Model of an ion on its first red and second blue sidebands: which of two sectors lies lower

A doublet (σz = ±1, σ₊ = σ₋† = |↑⟩⟨↓|) couples to an untruncated oscillator a. In units of a's quantum,
H = a†a + 0.1σz + 0.6(aσ₊ + a†σ₋) + 0.25(a†²σ₊ + a²σ₋).
E₁ is the lowest energy among the states that H connects to |0,↓⟩ (no quanta), and E₂ the same for |0,↑⟩. Enclose E₂ − E₁.

Bounds are rounded outwards (lower ones down, upper ones up), and pivots are rounded down. Gaps come from the printed numbers.

First sector. aσ₊ annihilates |0,↓⟩, and a†²σ₊ and a†σ₋ alternately generate |0,↓⟩, |2,↑⟩, |3,↓⟩, |5,↑⟩, |6,↓⟩, …. In this chain d(n) = ⟨n|H|n⟩ and β(n) = ⟨n−1|H|n⟩², counting sites from 0.
|3j,↓⟩: d(2j) = 3j − 0.1, β(2j) = 0.36(3j).
|3j+2,↑⟩: d(2j+1) = (3j+2) + 0.1 = 3j + 2.1, β(2j+1) = 0.0625(3j+2)(3j+1).
Thus d = −0.1, 2.1, 2.9, 5.1, 5.9, 8.1, 8.9, 11.1, … and β = 0, 0.125, 1.08, 1.25, 2.16, 3.5, 3.24, 6.875, ….

Second sector. a²σ₋ annihilates |0,↑⟩, and a†σ₋ and a†²σ₊ alternately generate |0,↑⟩, |1,↓⟩, |3,↑⟩, |4,↓⟩, |6,↑⟩, ….
|3j,↑⟩: d(2j) = 3j + 0.1, β(2j) = 0.0625(3j)(3j−1).
|3j+1,↓⟩: d(2j+1) = (3j+1) − 0.1 = 3j + 0.9, β(2j+1) = 0.36(3j+1).
Thus d = 0.1, 0.9, 3.1, 3.9, 6.1, 6.9, 9.1, 9.9, … and β = 0, 0.36, 0.375, 1.44, 1.875, 2.52, 4.5, 3.6, ….

In the second sector, ψ = (50, −29, 6, −2) has Σψ² = 3381 and Σdψ² = 250 + 756.9 + 111.6 + 15.6 = 1134.1, and the links subtract 2(1450√0.36 + 174√0.375 + 12√1.44) ≥ 1981.9, so ⟨H⟩ ≤ (1134.1 − 1981.9)/3381 ≤ −0.25. For any weight q > 0, a link can lower the energy by at most qψ(n)² + (β/q)ψ(n−1)², by a completed square. So H ≥ diag R, with R(n) = d(n) − q(n) − β(n+1)/q(n+1) and q(0) = 0. In the first sector, q(2j) = 0.625(3j) and q(2j+1) = 0.625(3j+2) give
R(2j) = 3j − 0.1 − 0.625(3j) − 0.1(3j+1) = 0.825j − 0.2,
R(2j+1) = 3j + 2.1 − 0.625(3j+2) − 0.576 = 1.125j + 0.274.
Beyond site 3, R(n) ≥ R(4) = 1.45 ≥ x = −0.168, so there the pivots of H − x, eliminated inwards by p(n) = d(n) − x − β(n+1)/p(n+1), are at least q(n). From q(4) = 3.75, rounding down:
p(3): 5.268 − 2.16/3.75 → 4.692
p(2): 3.068 − 1.25/4.692 → 2.801
p(1): 2.268 − 1.08/2.801 → 1.882
p(0): 0.068 − 0.125/1.882 → 0.001
All are positive, so E₁ ≥ −0.168 > −0.25 ≥ E₂.

Conversely, for E₁, ψ = (50, −9, 3, −1) has Σψ² = 2591 and Σdψ² = −250 + 170.1 + 26.1 + 5.1 = −48.7, and the links subtract 2(450√0.125 + 27√1.08 + 3√1.25) ≥ 381, so ⟨H⟩ ≤ (−48.7 − 381)/2591 ≤ −0.165. For E₂, q(2j) = 0.625(3j) and q(2j+1) = 0.625(3j+1) give
R(2j) = 3j + 0.1 − 0.625(3j) − 0.576 = 1.125j − 0.476,
R(2j+1) = 3j + 0.9 − 0.625(3j+1) − 0.1(3j+2) = 0.825j + 0.075.
Beyond site 3, R(n) ≥ R(5) = 1.725 ≥ x = −0.253, and from q(4) = 3.75:
p(3): 4.153 − 1.875/3.75 → 3.653
p(2): 3.353 − 1.44/3.653 → 2.958
p(1): 1.153 − 0.375/2.958 → 1.026
p(0): 0.353 − 0.36/1.026 → 0.002
Hence 0.082 ≤ E₁ − E₂ ≤ −0.165 + 0.253 = 0.088.

With more digits, and the two gaps' sum relative to the splitting of about 0.0848:
last site kept | E₁ | E₂ | both gaps/splitting | decided | time
1 | [−0.174, −0.155] | [−0.271, −0.221] | 0.81 | yes | 6 ms
2 | [−0.1672, −0.1653] | [−0.2535, −0.2476] | 0.092 | yes | 5 ms
3 | [−0.16647, −0.16632] | [−0.25138, −0.25086] | 0.0079 | yes | 6 ms
4 | [−0.166419, −0.166407] | [−0.251178, −0.251147] | 5.1e-4 | yes | 5 ms
5 | [−0.16641448, −0.16641394] | [−0.2511677, −0.2511652] | 3.6e-5 | yes | 6 ms
So −0.0847538 ≤ E₂ − E₁ ≤ −0.0847507 from the last row, against 0.2 without the coupling. The last row's upper states have ⟨a†a⟩ ≈ 0.0831 and ⟨σz⟩ ≈ −0.932, against ⟨a†a⟩ ≈ 0.289 and ⟨σz⟩ ≈ 0.494 (uncertified).

With the couplings scaled by λ:
λ | E₂ − E₁
0.25 | [0.176, 0.177]
0.5 | [0.111, 0.112]
0.75 | [0.0202, 0.0203]
1 | [−0.0848, −0.0847]
1.25 | [−0.193, −0.192]
1.5 | [−0.290, −0.289]
2 | [−0.337, −0.336]
Both levels are continuous in λ, so they cross between λ = 0.75 and 1.